A ±J spin glass on the two-leg ladder, repeating every 18 sites

The infinite two-leg ladder consists of the integer points (x, y) with y = 0 or 1, with metric R² = x² + y². Spins σ = ±1 have H = −Σ J σσ′, with bonds on the pairs at R² = 1. The couplings have period (9,0). A cell's sites are a (0,0), b (1,0), c (2,0), d (3,0), e (4,0), f (5,0), g (6,0), h (7,0), i (8,0), j (0,1), k (1,1), l (2,1), m (3,1), n (4,1), o (5,1), p (6,1), q (7,1), r (8,1). Two letters name a bond, which may cross into the next cell. Unless listed, J = 1.

Sample 1: J = −1 on ai, bc, de, en, fo, gp, no, op.
Sample 2: J = −1 on ai, bc, de, dm, fg, fo, hq, lm.
Sample 3: J = −1 on bc, ef, fo, gh, gp, hq, jr, kl, lm, mn, no, op, pq, qr.
Sample 4: J = −1 on ab, cd, gp, kl, pq.

Bound each sample's ground-state energy per cell, E₀, over all configurations of the infinite lattice.

Per cell, E = −S + 2W, where S is the sum of the strengths |J|, and W is that sum over the broken (positive) terms. A loop with a negative product of J is frustrated: it must break a bond. If such loops are weighted so that those through each term add to at most its strength, their total weight is at most W. Those tried here repeat no letter, and loops must close in the infinite lattice.

Sample 1 has S = 27. Its shortest candidates have 4 terms (airj, bclk, efon, fgpo, ghqp), and the best weights give W ≥ 4.
The certificate puts weight 1 on airj, bclk, efon, ghqp. So E₀ ≥ −27 + 2·4 = −19.
Setting σ = +1 only on e, o breaks ai, bc, ef, gp, so W = 4 and E₀ = −19. A ground state can break terms with spare strength only at zero density, and here these are ab, cd, de, dm, fg, hi, jk, lm, mn, op, qr.

Sample 2 has S = 27. Its shortest candidates have 4 terms (airj, bclk, efon, ghqp, hirq), and the best weights give W ≥ 4.
The certificate puts weight 1 on airj, bclk, efon, ghqp. So E₀ ≥ −27 + 2·4 = −19.
Setting σ = −1 only on e, g, h, i, m, n, o, p breaks bc, ef, ir, pq, so W = 4 and E₀ = −19. Strength is spare on ab, cd, de, dm, fg, hi, jk, lm, mn, op, qr.

Sample 3 has S = 27. Its shortest candidates have 4 terms (airj, cdml, denm, efon, fgpo), and the best weights give W ≥ 3.
The certificate puts weight 1 on airj, denm, fgpo. So E₀ ≥ −27 + 2·3 = −21.
Setting σ = −1 only on c, d, e, h, i, l, n, p, r breaks ai, dm, fo, so W = 3 and E₀ = −21. Strength is spare on ab, bc, bk, cd, cl, ef, gh, hi, hq, jk, kl, lm, no, pq, qr.

Sample 4 has S = 27. Its shortest candidates have 4 terms (abkj, bclk, cdml, fgpo), and the best weights give W ≥ 3.
The certificate puts weight 1 on abkj, cdml, fgpo. So E₀ ≥ −27 + 2·3 = −21.
Setting σ = +1 only on b, c, k, p breaks cl, jk, op, so W = 3 and E₀ = −21. Strength is spare on ai, bc, de, ef, en, gh, hi, hq, ir, jr, kl, mn, no, pq, qr.

All this took 0.08 s.